Four strictly correlated electrons in a dot of 12 squares

In the continuous plane, the density ρ is constant on unit squares, listed with their lowest corners: A (3,0) 0.1, B (1,1) 0.35, C (2,1) 0.55, D (3,1) 0.35, E (4,1) 0.1, F (0,2) 0.15, G (1,2) 0.45, H (2,2) 0.75, J (3,2) 0.45, K (1,3) 0.25, L (2,3) 0.4, M (2,4) 0.1. Pairs at distance d repel with w = 1/d. V is the least mean repulsion of any plan, a joint distribution of the 4 positions with density ρ.

Bounds on V are rounded outwards (lower ones down, upper ones up). Gaps come from the printed numbers.

With ∫rρ = (9.75, 9.3) and ∫r²ρ ≈ 51.667, the mean d² of a pair is at most (2/3)(51.667 − 181.553/4) ≈ 4.186, which would need a fixed centre of mass. As w is falling and convex in d², V ≥ 2.932.

A plan on cell centres becomes a continuous one, with the same distances, when all particles slide together across their cells. This one gives V ≤ 3.726:
probability | cells | d² | repulsion, rounded
0.1 | AGHJ | 8, 5, 4, 1, 4, 1 | 0.354 + 0.447 + 0.500 + 1.000 + 0.500 + 1.000 = 3.801
0.2 | BDHK | 4, 2, 4, 2, 8, 2 | 0.500 + 0.707 + 0.500 + 0.707 + 0.354 + 0.707 = 3.475
0.1 | BDHL | 4, 2, 5, 2, 5, 1 | 0.500 + 0.707 + 0.447 + 0.707 + 0.447 + 1.000 = 3.808
0.05 | BDHM | 4, 2, 10, 2, 10, 4 | 0.500 + 0.707 + 0.316 + 0.707 + 0.316 + 0.500 = 3.046
0.05 | CEGH | 4, 2, 1, 10, 5, 1 | 0.500 + 0.707 + 1.000 + 0.316 + 0.447 + 1.000 = 3.970
0.05 | CEHK | 4, 1, 5, 5, 13, 2 | 0.500 + 1.000 + 0.447 + 0.447 + 0.277 + 0.707 = 3.378
0.1 | CFHJ | 5, 1, 2, 4, 9, 1 | 0.447 + 1.000 + 0.707 + 0.500 + 0.333 + 1.000 = 3.987
0.05 | CFHL | 5, 1, 4, 4, 5, 1 | 0.447 + 1.000 + 0.500 + 0.500 + 0.447 + 1.000 = 3.894
0.05 | CGHM | 2, 1, 9, 1, 5, 4 | 0.707 + 1.000 + 0.333 + 1.000 + 0.447 + 0.500 = 3.987
0.25 | CGJL | 2, 2, 4, 4, 2, 2 | 0.707 + 0.707 + 0.500 + 0.500 + 0.707 + 0.707 = 3.828

For a lower bound, take any plan and round each coordinate up or down at random, independently and without bias, to a mesh of spacing h. That adds a variance of h²/6 on average, so if w″ ≤ κ the repulsion rises by at most κh²/6 for each pair and axis, or 2κh² in all. Lowering 1/d to (3c² − d²)/(2c³) for d < c makes κ = 2/c³. Whatever the plan, each cell's weight goes equally to its corners, giving node occupations m. So for any potential u on the nodes, the rounded plan costs at least the mesh bound, Σmu + min(repulsion − Σu), minimized over all their configurations. For h = 1 and c = 2.1, with an optimal u rounded:
y = 0, x = 3, 4: m = 0.025, 0.025; u = 0.155, 0.035
y = 1, x = 1, 2, 3, 4, 5: m = 0.0875, 0.225, 0.25, 0.1375, 0.025; u = 0.343, 0.576, 0.579, 0.301, 0
y = 2, x = 0, 1, 2, 3, 4, 5: m = 0.0375, 0.2375, 0.525, 0.525, 0.225, 0.025; u = 0.152, 0.576, 0.883, 0.831, 0.471, 0.075
y = 3, x = 0, 1, 2, 3, 4: m = 0.0375, 0.2125, 0.4625, 0.4, 0.1125; u = 0.155, 0.576, 0.829, 0.775, 0.408
y = 4, x = 1, 2, 3: m = 0.0625, 0.1875, 0.125; u = 0.295, 0.465, 0.405
y = 5, x = 2, 3: m = 0.025, 0.025; u = 0.07, 0.041
Rounded down, Σmu is 2.5272 and the minimum is 0.3471, with particles at (1, 1), (4, 1), (2, 3) and (2, 3).

Finer meshes, with upper bounds from sliding plans across cells of side h (the best of which stands for V in gap/V), give
h | nodes | c | mesh bound | 2κh², rounded up | V ≥ | V ≤ | gap/V | time
1 | 23 | 2.1 | 2.874 | 0.432 | 2.442 | 3.726 | 37% | 0.04 s
1/2 | 69 | 1.6 | 3.244 | 0.245 | 2.999 | 3.508 | 15% | 1 s
1/3 | 139 | 1.5 | 3.314 | 0.132 | 3.182 | 3.453 | 7.8% | 9 s

Averages over the finest plan (uncertified):
one electron in | the others' centre | nearest neighbour
A, around (3.5, 0.5) | (2.3, 2.6) | 1.9
B, around (1.5, 1.5) | (2.8, 2.5) | 1.5
C, around (2.5, 1.5) | (2.4, 2.6) | 1.3
D, around (3.5, 1.5) | (2.0, 2.6) | 1.4
E, around (4.5, 1.5) | (2.2, 2.4) | 1.9
F, around (0.5, 2.5) | (2.8, 2.3) | 1.8
G, around (1.5, 2.5) | (2.8, 2.3) | 1.4
H, around (2.5, 2.5) | (2.4, 2.3) | 1.3
J, around (3.5, 2.5) | (2.0, 2.3) | 1.4
K, around (1.5, 3.5) | (2.8, 1.9) | 1.5
L, around (2.5, 3.5) | (2.4, 1.9) | 1.4
M, around (2.5, 4.5) | (2.4, 2.1) | 2.0